The binding threshold of a well with an algebraic tail in three dimensions

(a) A particle in three dimensions has H = −∇² + V with V = gP and P = 1/(1 + r²)² − (5/2)/(1 + r²)³ (ħ²/2m = 1). Enclose the coupling g* > 0 above which it has a negative level.
(b) As in (a), with P = 1/(1 + r²)² − 5/(1 + r²)³.

Bounds are rounded outwards (lower ones down, upper ones up). Gaps and percentages come from the rounded numbers as printed.

(a) A lowest bound state would be nodeless, and so lie among radial states. Here ∇²ψ = ψ″ + 2ψ′/r, with weight r². Put y = 1/(1 + r²) ∈ (0, 1], so that y′ = −2ry², r² = 1/y − 1 and P = y² − 5y³/2. For real W(r), integrating ‖ψ′ + Wψ‖² by parts gives H = A†A + U, with A = d/dr + W and U = V + div W − W², where div W = W′ + 2W/r. As A†A ≥ 0, H ≥ inf U, and a number lies under U if the difference can be written with no negative term. If U ≥ 0 at some g, nothing binds there or at any smaller g.

At g = 6, W = r(y + 7y²/3) has
  div W = y − y²/3 + 28y³/3 and W² = y + 11y²/3 + 7y³/9 − 49y⁴/9
  U = 2y² − 58y³/9 + 49y⁴/9 = (49/9)y²(y − 29/49)² + 41y²/441 ≥ 0
so g* ≥ 6.

At g = 13/2, W = r(y + 11y²/4 − y³/2) has
  div W = y − 3y²/4 + 25y³/2 − 3y⁴ and W² = y + 9y²/2 + 17y³/16 − 149y⁴/16 + 3y⁵ − y⁶/4
  U = 5y²/4 − 77y³/16 + 101y⁴/16 − 3y⁵ + y⁶/4 = y²(1 − y)[(y − 2/3)²(17/12 − y/4) + (y − 25/32)² + 277/27648] ≥ 0
so g* ≥ 13/2.

Take ψ = (1 + y)φ with φ = y. Averaging over the normalized φ², ⟨yⁿ⁺¹⟩/⟨yⁿ⟩ = (2n + 1)/(2(n + 2)), so ⟨y⟩ = 1/4, ⟨y²⟩ = 1/8, ⟨y³⟩ = 5/64, ⟨y⁴⟩ = 7/128 and ⟨y⁵⟩ = 21/512. Then
  kinetic = ⟨4y + 12y² − 16y⁴⟩ = 1 + 3/2 − 7/8 = 13/8
  potential/g = ⟨y² − y³/2 − 4y⁴ − 5y⁵/2⟩ = 1/8 − 5/128 − 7/32 − 105/1024 = −241/1024
so it binds once g > (13/8)/(241/1024) = 1664/241, and g* ≤ 1664/241 < 6.91.

So 6.50 ≤ g* ≤ 6.91, a gap of 6.2% of g* itself. Numerically (uncertified) g* ≈ 6.635. On the same scale the lower bounds 6.00 and 6.50 miss it by 9.6% and 2.0%, and the upper by 4.1%.

(b) Put y = 1/(1 + r²) ∈ (0, 1], so that y′ = −2ry², r² = 1/y − 1 and P = y² − 5y³.

At g = 5/3, W = r(y + 4y²/3) has
  div W = y + 2y²/3 + 16y³/3 and W² = y + 5y²/3 − 8y³/9 − 16y⁴/9
  U = 2y²/3 − 19y³/9 + 16y⁴/9 = (16/9)y²(y − 19/32)² + 23y²/576 ≥ 0
so g* ≥ 5/3.

Take ψ = φ = y. Averaging over the normalized φ², ⟨yⁿ⁺¹⟩/⟨yⁿ⟩ = (2n + 1)/(2(n + 2)), so ⟨y⟩ = 1/4, ⟨y²⟩ = 1/8 and ⟨y³⟩ = 5/64. Then
  kinetic = ⟨4y − 4y²⟩ = 1 − 1/2 = 1/2
  potential/g = ⟨y² − 5y³⟩ = 1/8 − 25/64 = −17/64
so it binds once g > (1/2)/(17/64) = 32/17, and g* ≤ 32/17 < 1.883.

So 1.666 ≤ g* ≤ 1.883, a gap of 12% of g* itself. Numerically (uncertified) g* ≈ 1.7418. On the same scale the lower bound misses it by 4.4%, and the upper by 8.1%.